The 6gγ level of NH⁷⁺ at R = 3 bohr

An electron in ℝ³ has H = −½Δ − 7/r_A − 1/r_B in atomic units, with A and B fixed 3 apart. In ξ = (r_A+r_B)/3 and η = (r_B−r_A)/3, 6gγ has axial angular momentum m = 4, one node in ξ and no node in η. We enclose the 6gγ eigenvalue E.

Bounds are rounded outwards (lower ones down, upper ones up). Gaps and percentages come from the printed numbers, unless stated otherwise.

At R = 0 the level is the 6g state of charge 8, at −8/9. At large R, 6gγ becomes A's n = 6 parabolic state with n₁ = 1, n₂ = 0, at −49/72.

With E = −(2/9)p², 2r_Ar_B(H−E) splits into
X = −∂(ξ²−1)∂ + 16/(ξ²−1) + p²(ξ²−1) − 24ξ on ξ > 1 and Y = −∂(1−η²)∂ + 16/(1−η²) + p²(1−η²) − 18η on |η| < 1.
Let α be X's second eigenvalue, and β Y's lowest. Both grow with p, and they cancel at the p of 6gγ. So any p and λ with α ≥ λ ≥ −β prove E ≥ −(2/9)p², and the reverse inequalities prove the reverse.

For a lower bound take p = 1.96 and λ = −20.3, and put ν = 24/2p = 300/49 and x = 3.92(ξ−1). Expand in Laguerre functions, f = x² e^(−x/2) Σ cₖLₖ⁽⁴⁾(x), whose squared norms go as the binomials C(k+4,4). X is the diagonal 7.84(k+5/2) − ν(ν−1) − 24, plus D†D with D = x d/dx + x/2 − 251/49, minus 31.36/(x+7.84). D†D is a sum of squares that link neighbouring k. The last term is −4 plus more squares, since f²x/(x+7.84) is the minimum of (f−d)² + xd²/7.84 over a second series d with coefficients dₖ. Dropping the squares that reach k ≥ 3 can only lower X + 20.3. It leaves a diagonal tail ≥ 4.05 and this form, exact in the proof and rounded here:
−19.46c₀² − 58.11c₁² − 56.73c₂² + (3.122c₀ + 5c₁)² + 5(2.122c₁ + 6c₂)² + 4(c₀ − d₀)² + 20(c₁ − d₁)² + 60(c₂ − d₂)² + 2.551(d₀ − d₁)² + 15.31(d₁ − d₂)².
Gaussian elimination, here and below on the exact form, gives the pivots 6.55 (d₀), −8.15 (c₀), 37.2 (d₁), 25.1 (c₁), 65.4 (d₂), 1.90 (c₂). Each negative one counts an eigenvalue under λ, and with one negative pivot, α ≥ −20.3.

On series Σ (2l+1)uₗPₗ⁽⁴⁾(η) of associated Legendre functions, Y − 20.3 has the form Σ C(l+4,8)[(2l+1)(l²+l−38.3)uₗ² + 18(l+5)(uₗ−uₗ₊₁)² + 3.8416(l+5)(l+6)(uₗ−uₗ₊₂)²/(2l+3)]. Dropping the squares that reach l ≥ 8 leaves a tail ≥ 33.7 and this symmetric 4×4 band matrix:
l | diagonal | to l+1 | to l+2 | pivot
4 | 28.73 | −162 | −31.43 | 28.7
5 | 1253 | −1620 | −292.6 | 339
6 | 12726 | −8910 | – | 3175
7 | 53010 | – | – | 18308
With no negative pivot, β ≥ 20.3 and E ≥ −(2/9)(1.96)² ≥ −0.854.

For an upper bound keep every square, but set the coefficients with k ≥ 3 or l ≥ 8 to zero, which can only raise α and β. At p = 1.94, λ = −20.5 and ν = 600/97, X + 20.5 gives
−20.18c₀² − 62.08c₁² − 69.84c₂² + (3.186c₀ + 5c₁)² + 5(2.186c₁ + 6c₂)² + 15(1.186c₂)² + 4(c₀ − d₀)² + 20(c₁ − d₁)² + 60(c₂ − d₂)² + 2.577(d₀ − d₁)² + 15.46(d₁ − d₂)² + 54.12d₂²,
with pivots 6.58 (d₀), −8.46 (c₀), 37.3 (d₁), 22.7 (c₁), 119 (d₂), −7.19 (c₂), so α < −20.5. Y − 20.5 gives Σ C(l+4,8)[(2l+1)(l²+l−38.5)uₗ² + 18(l+5)(uₗ−uₗ₊₁)² + 3.7636(l+5)(l+6)(uₗ−uₗ₊₂)²/(2l+3)], which is about −233 at (u₄, u₅, u₆, u₇) = (50, 8, 1, 0). So β < 20.5 and E < −0.836.

Keeping N Laguerre and L Legendre terms, and tuning p, gives these bounds on E. The spreads are the distances between the two bounds on α, and on β, at the true p.
N | L | α spread | β spread | lower | upper | gap/(−E) | time
0 | 0 | – | – | −1.79 | none | – | 6 ms
3 | 2 | 0.4 | 10 | −1.13 | −0.82 | 37% | 8 ms
3 | 4 | 0.4 | 0.1 | −0.852 | −0.839 | 1.5% | 8 ms
4 | 6 | 0.0003 | 0.0002 | −0.8443037 | −0.8442944 | 0.0011% | 7 ms
5 | 8 | 2×10⁻⁶ | 8×10⁻⁸ | −0.844297125 | −0.844297069 | 6.6×10⁻⁶% | 8 ms
The first row, with no squares, solves 14p + 12/p − 144/p² = 26. With long cuts but one whole group of squares omitted, the bound is −1.25 without 18(1−η) (48% too low), −1.05 without D†D (24% too low), −0.923 without p²(1−η²) (9.3% too low) and −0.883 without the differences of the dₖ (4.6% too low).

Uncertified, the eigenfunctions of X and Y for 6gγ have ⟨ξ⟩ = 2.985, ⟨ξ²⟩ = 10.67, ⟨η⟩ = 0.305 and ⟨η²⟩ = 0.164. So ⟨1/r_A⟩ = (2/3)(2.985 + 0.305)/(10.67 − 0.164) = 0.209, ⟨1/r_B⟩ = (2/3)(2.985 − 0.305)/(10.67 − 0.164) = 0.170. Their unrounded values give ⟨−½Δ⟩ = 0.787 and, by the virial theorem, dE/dR = 0.019.

Changing the number of ξ nodes from 1, cuts that reach a gap of 0.01% before rounding give:
level | ξ, η nodes | p | N | L | E
5gγ | 0, 0 | 2.3 | 3 | 6 | [−1.2021, −1.2020]
6gγ | 1, 0 | 1.9 | 4 | 6 | [−0.84431, −0.84429]
7gγ | 2, 0 | 1.7 | 6 | 5 | [−0.62524, −0.62518]
8gγ | 3, 0 | 1.5 | 9 | 5 | [−0.48144, −0.48141]
9gγ | 4, 0 | 1.3 | 14 | 5 | [−0.38207, −0.38205]
Written as −64/(2(n−δ)²), their midpoints have the quantum defects δ ≈ −0.160, −0.156, −0.154, −0.153 and −0.152.